Delsarte–Yudin bounds for 83 particles on the sphere S³ with the Yukawa repulsion exp(−2r)/r

N = 83 classical particles lie on the unit sphere in ℝ⁴, and r is the chord between two. The energy E sums exp(−2r)/r over all 3403 pairs, and E₀ is its minimum.

Bounds are rounded outwards (lower ones down, upper ones up). Gaps come from the printed bounds, and shares of the gap are rounded so that they add up.

Write exp(−2r)/r as f(t), with t = x·y = 1 − r²/2. The zonal polynomials of S³ are P₁ = t, P₂ = (4t² − 1)/3, P₃ = 2t³ − t, P₄ = (16t⁴ − 12t² + 1)/5, P₅ = (16t⁵ − 16t³ + 3t)/3, P₆ = (64t⁶ − 80t⁴ + 24t² − 1)/7, P₇ = 16t⁷ − 24t⁵ + 10t³ − t, … By the addition theorem, each structure factor S_k = 1 + (2/83) Σ_pairs P_k(t) is a sum of squares. For h = Σ c_k P_k,
E = 3444.5 c₀ − 41.5 h(1) + Σ_pairs (f − h) + 41.5 Σ_(k≥1) c_k S_k,
so E₀ ≥ 3444.5 c₀ − 41.5 h(1) if h ≤ f and c₁, c₂, … ≥ 0.

Where should h touch f? The uniform moments are ⟨t^j⟩ = 0, 1/4, 0, 1/8, 0, 5/64, 0, 7/128, 0, … If S₁ to S_m vanished, a particle's 82 partners would have Σ t^j = 83⟨t^j⟩ − 1 = −1, 79/4, −1, 75/8, −1, 351/64, −1, 453/128, −1, … up to j = m. Rule m, the Gauss or Radau quadrature for these sums, puts w partners at each root t of a polynomial. As f's derivatives are nonnegative, its Hermite interpolant there is an h ≤ f. Each has c_k ≥ 0, and proves E₀ ≥ 41.5 Σ w f. The last column is the rule's own 1 + Σ w P_(m+1)(t), which no real configuration can make negative. All entries are calculated from the unrounded t and w.
m | polynomial | t (w) | f(t) | lower bound | S_(m+1)
1 | 82t + 1 | −0.012 (82) | 0.04083 | 138 | −26
2 | (t + 1)(108t − 25) | −1 (16.23), 0.231 (65.77) | 0.009158, 0.06758 | 190 | −29
3 | 104t² + 4t − 25 | −0.510 (40.41), 0.471 (41.59) | 0.01781, 0.1244 | 244.5 | −15
4 | (t + 1)(150t² − 42t − 25) | −1 (5.72), −0.292 (45.05), 0.572 (31.23) | 0.009158, 0.02500, 0.1696 | 268.7 | −15
5 | 138t³ + 12t² − 65t − 2 | −0.716 (19.84), −0.031 (40.27), 0.660 (21.89) | 0.01327, 0.03943, 0.2331 | 288.5 | −9.1
6 | (t + 1)(1008t³ − 258t² − 378t + 43) | −1 (2.6), −0.556 (26.18), 0.109 (35.77), 0.703 (17.44) | 0.009158, 0.01664, 0.05190, 0.2778 | 297.21 | −8.9
7 | 848t⁴ + 160t³ − 576t² − 60t + 43 | −0.820 (10.54), −0.347 (28.05), 0.242 (29.49), 0.737 (13.92) | 0.01154, 0.02285, 0.06917, 0.3229 | 302.87 | −4.9
8 | (t + 1)(3440t⁴ − 416t³ − 2064t² + 156t + 129) | −1 (1.32), −0.710 (15), −0.228 (27.52), 0.308 (25.75), 0.751 (12.41) | 0.009158, 0.01339, 0.02776, 0.08085, 0.3454 | 304.79 | −3.0
9 | 448t⁵ + 240t⁴ − 352t³ − 144t² + 48t + 9 | −0.894 (4.97), −0.591 (16.46), −0.147 (25.34), 0.341 (23.42), 0.756 (11.81) | 0.01048, 0.01581, 0.03190, 0.08762, 0.3544 | 305.355 | 2.2
At m = 10, the rule has a root outside (−1, 1). Rule 9 has S₁₁ = 8.3, S₁₂ = −0.61, S₁₃ = −4.0, S₁₄ = 1.9, S₁₅ = 0.66.

For an explicit h of degree 6, round the nodes to −1, −0.6, −0.6, 0.1, 0.1, 0.7, 0.7 (doubled where h is tangent). Calculated unrounded and shown to 5 decimals, f's divided differences are
order 0: 0.00916, 0.01562, 0.01562, 0.05094, 0.05094, 0.27423, 0.27423
order 1: 0.01615, 0.02234, 0.05045, 0.10423, 0.37216, 1.16512
order 2: 0.01548, 0.04016, 0.07682, 0.44655, 1.3216
order 3: 0.02244, 0.05238, 0.28441, 1.45841
order 4: 0.02722, 0.17848, 0.90308
order 5: 0.08898, 0.55739
order 6: 0.27553
h = 0.00916 + 0.01615(t + 1) + 0.01548(t + 1)(t + 0.6) + 0.02244(t + 1)(t + 0.6)² + 0.02722(t + 1)(t + 0.6)²(t − 0.1) + 0.08898(t + 1)(t + 0.6)²(t − 0.1)² + 0.27553(t + 1)(t + 0.6)²(t − 0.1)²(t − 0.7)
= 0.04132 + 0.08832t + 0.0785t² − 0.01852t³ + 0.13078t⁴ + 0.44717t⁵ + 0.27553t⁶
= 0.09882 + 0.2188 P₁ + 0.24868 P₂ + 0.21433 P₃ + 0.1485 P₄ + 0.08384 P₅ + 0.03014 P₆.
Here f − h = (t + 1)(t + 0.6)²(t − 0.1)²(t − 0.7)² f⁽⁷⁾(ξ)/5040 ≥ 0, h(1) = 1.04311 and E₀ ≥ 297.0.

Rule 9 violates S₁₂ ≥ 0. Linear programs go further, with h ≤ f proved in interval arithmetic.
degree | k > 9 held at S_k ≈ 0 | nearest shells t (w) with w ≥ 0.01, uncertified | lower bound | next S_k ≤ −0.002 (k ≤ 28) | seconds
12 | 12 | −0.145 (25.21), 0.341 (23.36), 0.756 (11.8) | 305.362 | S₁₃ = −4.5 | 0.09
13 | 12, 13 | −0.057 (17.62), 0.355 (21.89), 0.758 (11.64) | 305.460 | S₁₄ = −2.1 | 0.08
14 | 12, 13, 14 | 0.019 (13.29), 0.365 (20.59), 0.758 (11.55) | 305.509 | S₁₅ = −2.9 | 0.1
15 | 12, 13, 14, 15 | 0.131 (11.29), 0.384 (17.72), 0.759 (11.42) | 305.566 | S₁₆ = −1.0 | 0.09
28 | 12, 13, 14, 15, 16, 19, 20, 23, 24, 25 | 0.17 (11.42), 0.393 (16.29), 0.759 (11.38) | 305.582 | – | 0.2

The best of 1000 numerical descents has, numerically, 28 kinds of site, with t from −1 to 0.828. Its verified energy gives 305.582 ≤ E₀ ≤ 306.281. Random positions average 422.7, so the correlation energy (the amount that the upper bound saves) is 116.4. Relative to the correlation energy, the gap is 145% at degree 1, 100% at 2, 53% at 3, 32% at 4, 15% at 5, 7.8% at 6, 2.9% at 7, 1.3% at 8, 0.80% at 9, 0.79% at 12, 0.71% at 13, 0.66% at 14, 0.61% at 15 and 0.60% at 28.

Of the remaining gap of 0.699, Σ (f − h) supplies 53.9% (all shares are uncertified, and from unrounded values). Here the trial's pairs are assigned to the relaxed optimum's nearest shell in t, for the first 7 of 10:
r | partners, relaxed | partners, trial | share of gap
0.694 | 11.4 | 11.59 | 47.3%
1.102 | 16.3 | 15.52 | 6.3%
1.289 | 11.4 | 12.87 | 0.3%
1.530 | 17.3 | 11.71 | under 0.1%
1.586 | 4.13 | 9.35 | under 0.1%
1.725 | 8.21 | 7.47 | under 0.1%
1.830 | 6.46 | 4.63 | under 0.1%
The S_k supply 46.1%, with 15.3% from those that the next table leaves out. Forbidding P_k at degree 28 adds the last column to the relative gap. A 0 means zero within the solvers' tolerance.
k | c_k | relaxed S_k | trial S_k | share of gap | loss
1 | 0.242 | 0 | 1.5×10⁻⁶ | under 0.1% | 213%
2 | 0.292 | 0 | 0.00055 | 0.9% | 128%
7 | 0.0534 | 0 | 0.012 | 3.8% | 6.3%
8 | 0.0224 | 0 | 0.049 | 6.5% | 1.7%
9 | 0.00583 | 0 | 0.27 | 9.2% | 0.33%
10 | 0 | 3.9 | 4.8 | 0% | 0
11 | 0 | 4.4 | 1.7 | 0% | 0
12 | 0.00165 | 0 | 1.1 | 10.4% | 0.036%

No slack term can exceed the gap, so a ground state has every r ≥ 0.3 (by interval bounds on the last f − h; the trial's least is 0.587) and S₁ ≤ 0.699/(41.5c₁) ≤ 0.070, or |Σx| ≤ 2.5.